Pairing of 15 active electrons in shells of a cubic grain: quasi-spin bounds

Above 13 frozen levels, the model keeps four levels at ε = 0, 2, 3, 6 (in model units), with room for 4, 6, 6, 6 time-reversed pairs. Of the 15 electrons, one in level 4 stays unpaired (seniority 1), and its fixed energy 6 is left out. With p_j pairs in level j, and S₊ = Σ S_j₊ creating a pair in any state,
H = 4 p₂ + 6 p₃ + 12 p₄ − G S₊S₋, G = 0.3.
Bound the lowest energy E in this sector.

Bounds are rounded outwards (lower ones down, upper ones up), and the terms that go into them to the safe side. Gaps come from the printed numbers, unless stated otherwise.

Blocking leaves Ω = 4, 6, 6, 5 places for 7 pairs. The levels are quasi-spins 2, 3, 3, 5/2, with S_j₊S_j₋ = p_j(Ω_j − p_j + 1). The Fermi sea p = (4, 3, 0, 0) gives E ≤ 12 − 0.3·(4·1 + 3·4) = 7.2. The total quasi-spin is ≤ 21/2, so its Casimir gives S₊S₋ ≤ 7·15 = 105 and E ≥ 12 − 0.3·105 = −19.5. The state φ that attains 105 fills each level to 1/3, and has energy (1/3)·120 − 31.5 ≤ 8.50.

Schur complement. The state φ draws 7 of 21 places without replacement, so its energy variance is (7·14/20)·[1032/21 − (120/21)²] ≤ 80.8. Orthogonal to φ the quasi-spin is ≤ 19/2, so S₊S₋ ≤ 6·14 and H ≥ 12 − 0.3·84 = −13.2. The lower root of (8.5 − E)(−13.2 − E) = 80.8 gives E ≥ −16.44.

Cauchy–Schwarz. With weights w = 0.25, 0.31, 0.29, 0.15 of sum 1, S₊S₋ ≤ Σ S_j₊S_j₋/w_j, so H ≥ Σ f_j(p_j) with convex f_j:
f₁ = −(0.3/0.25) p(5 − p), increments −4.80, −2.40, 0, 2.40
f₂ = 4 p − (0.3/0.31) p(7 − p), increments −1.81, 0.13, 2.06, 4.00, 5.94, 7.87
f₃ = 6 p − (0.3/0.29) p(7 − p), increments −0.21, 1.86, 3.93, 6.00, 8.07, 10.14
f₄ = 12 p − (0.3/0.15) p(6 − p), increments 2.00, 6.00, 10.00, 14.00, 18.00
The 7 smallest increments end at 1.86 (next: 2.00) and give p = (3, 2, 2, 0), so E ≥ −7.2 − 1.678 + 1.655 + 0 ≥ −7.23.

Two-level pieces. Write H as a sum of three pieces, each with one step of the spectrum and a share of G, so that E is at least the sum of their minima. With q pairs above level k, a piece is tridiagonal in q, for two quasi-spins that Perron–Frobenius makes maximal.
k | piece | quasi-spins | q | lowest ≥
1 | 4 q − 0.144 S₊S₋ | 2, 17/2 | 3 to 7 | 3.115
2 | 2 q − 0.087 S₊S₋ | 5, 11/2 | 0 to 7 | −4.409
3 | 6 q − 0.069 S₊S₋ | 8, 5/2 | 0 to 5 | −5.108
Piece 1 has diagonal (4.944, 7.072, 9.776, 13.056, 16.912) and off-diagonal −0.144·(√224, √390, √432, √308). Shifted by −3.115, its pivots are 1.83, 1.42, 0.956, 0.567, 2.5 > 0.
Piece 2 has diagonal (−2.436, −1.567, −0.35, 1.215, 3.128, 5.389, 7.998, 10.955) and off-diagonal −0.087·(√308, √600, √810, √896, √840, √648, √350). Shifted by 4.409, its pivots are 1.97, 1.66, 1.32, 0.993, 0.708, 0.820, 6.42, 15 > 0.
Piece 3 has diagonal (−4.83, 1.101, 7.308, 13.791, 20.55, 27.585) and off-diagonal −0.069·(√350, √528, √540, √416, √210). Shifted by 5.108, its pivots are 0.278, 0.215, 0.720, 15.3, 25.5, 33 > 0.
Summing all three, E ≥ −6.41.

Barta. No off-diagonal element of H is positive, so E is at least the least local energy Hψ/ψ of any ψ > 0. With the amplitude Π x_j^p_j on each placement of the 7 pairs, Hψ/ψ = Σ 2ε_j p_j − G[7 + (Σ p_j/x_j)(Σ (Ω_j − p_j) x_j)]. For x = 1, 0.49, 0.36, 0.21, the five lowest of the 104 fillings p and the highest are
(4, 3, 0, 0): 12 − 0.3·(7 + 10.123·4.68) ≥ −4.32
(0, 1, 6, 0): 40 − 0.3·(7 + 18.708·7.5) ≥ −4.20
(0, 0, 6, 1): 48 − 0.3·(7 + 21.429·7.78) ≥ −4.12
(0, 0, 2, 5): 72 − 0.3·(7 + 29.366·8.38) ≥ −3.93
(0, 2, 5, 0): 38 − 0.3·(7 + 17.971·7.37) ≥ −3.84
(3, 0, 0, 4): 48 − 0.3·(7 + 22.048·6.31) ≥ 4.16
So E ≥ −4.32.

The projected BCS state (S₁₊ + 0.47 S₂₊ + 0.33 S₃₊ + 0.16 S₄₊)⁷|blocked⟩/7! has a squared norm of about 4.05, the t⁷ coefficient of (1 + t)⁴ (1 + 0.2209 t)⁶ (1 + 0.1089 t)⁶ (1 + 0.0256 t)⁵. It has ⟨p⟩ ≈ 3.03, 2.30, 1.36, 0.309 and, from unrounded values, Σ 2ε_j⟨p_j⟩ ≤ 21.0692 and ⟨S₊S₋⟩ ≥ 77.8121, so E ≤ 21.0692 − 0.3·77.8121 ≤ −2.274. Barta's least and greatest local energies Hψ/ψ for a converged ψ > 0 (104 components, 10 ms) give −2.294 ≤ E ≤ −2.293, with ⟨p⟩ ≈ 3.04, 2.32, 1.34, 0.300. That upper bound is a gain of 9.493 on the sea, of which this projected state misses 0.20%.

The column G = 0.3 gives the gap from each lower bound above to −2.293, as a share of that gain. The other two use their own gains, and retuned, unrounded bounds.
method | G = 0.075 | G = 0.3 | G = 1.2 | time
Casimir | 1377% | 181% | 30% | <1 ms
Schur | 1641% | 149% | 9.0% | <1 ms
Cauchy–Schwarz | 286% | 52% | 30% | 50 ms
two-level pieces | 345% | 43% | 2.2% | 20 ms
Barta | 146% | 21% | 1.1% | 20 ms